Anticommutation bounds for the Kitaev model on a 16-site fragment of the honeycomb lattice

With Pauli matrices X, Y, Z on 16 sites, H is the sum of
2XᵢXⱼ on i–j = 1–3, 4–6, 5–7, 8–9, 11–13, 12–15
YᵢYⱼ on i–j = 3–4, 6–8, 9–11, 10–12, 15–16
ZᵢZⱼ on i–j = 2–3, 4–5, 7–9, 8–10, 12–13, 14–15
Bound its lowest eigenvalue E₀.

Bounds are rounded outwards (lower ones down, upper ones up). Percentages come from the printed bounds.

The 17 terms alone give E₀ ≥ −6×2 − 11×1 = −23. If strings P anticommute in pairs, (Σ cP)² = Σ c². Split H into such groups, and add up their minima:
  2X₁X₃ + Y₃Y₄ + Z₂Z₃ ≥ −√6
  2X₄X₆ + Z₄Z₅ ≥ −√5
  2X₅X₇ + Z₇Z₉ ≥ −√5
  2X₈X₉ + Y₆Y₈ + Z₈Z₁₀ ≥ −√6
  2X₁₁X₁₃ + Y₉Y₁₁ ≥ −√5
  2X₁₂X₁₅ + Y₁₅Y₁₆ + Z₁₄Z₁₅ ≥ −√6
  Y₁₀Y₁₂ + Z₁₂Z₁₃ ≥ −√2
So E₀ ≥ −3×√6 − 3×√5 − √2 ≥ −15.471.

Halving some terms between two groups does better:
  2X₁X₃ + 0.5Y₃Y₄ + Z₂Z₃ ≥ −√5.25
  2X₄X₆ + 0.5Y₃Y₄ + Z₄Z₅ ≥ −√5.25
  2X₅X₇ + Z₇Z₉ ≥ −√5
  2X₈X₉ + Y₆Y₈ + Z₈Z₁₀ ≥ −√6
  2X₁₁X₁₃ + Y₉Y₁₁ ≥ −√5
  X₁₂X₁₅ + Y₁₀Y₁₂ + Z₁₂Z₁₃ ≥ −√3
  X₁₂X₁₅ + Y₁₅Y₁₆ + Z₁₄Z₁₅ ≥ −√3
So E₀ ≥ −2×√5.25 − 2×√5 − √6 − 2×√3 ≥ −14.969.

From above, take a stabilizer state with X₁X₃ = X₄X₆ = X₅X₇ = X₈X₉ = X₁₁X₁₃ = Y₁₀Y₁₂ = Z₁₄Z₁₅ = −1. The other 10 terms average 0, as each anticommutes with one of these (X₁₂X₁₅ with Y₁₀Y₁₂, Y₃Y₄ with X₁X₃, Y₆Y₈ with X₄X₆, Y₉Y₁₁ with X₈X₉, Y₁₅Y₁₆ with Z₁₄Z₁₅, Z₂Z₃ with X₁X₃, Z₄Z₅ with X₄X₆, Z₇Z₉ with X₅X₇, …). So E₀ ≤ −5×2 − 2×1 = −12.

A Lanczos vector on 65,536 states certifies E₀ ≤ −14.47397. Relative to that upper bound, the groups are 3.4% off and the stabilizer state 17%. A moment bound minimizes ⟨H⟩ requiring only ⟨O†O⟩ ≥ 0, for O in the span of 1 and:
  the 48 single Paulis (17 moments after symmetry): no gain over −23
  the 17 terms, knowing only which anticommute (Lovász): E₀ ≥ −14.946, 3.3% off
  the terms, with their true products (129 moments): E₀ ≥ −14.946, 3.3% off
  + all strings on a site or bond (159 moments, 0.1 s): E₀ ≥ −14.946, 3.3% off
  + products of touching terms (351 moments, 0.2 s): E₀ ≥ −14.485, 0.076% off
  + products of any two terms (1621 moments, 3 s): E₀ ≥ −14.47398, <0.001% off

Uncertified means of each type of term:
term | Lovász | last relaxation | a ground state
XX | −0.820 | −0.831 | −0.831
YY | −0.470 | −0.421 | −0.421
ZZ | −0.460 | −0.399 | −0.399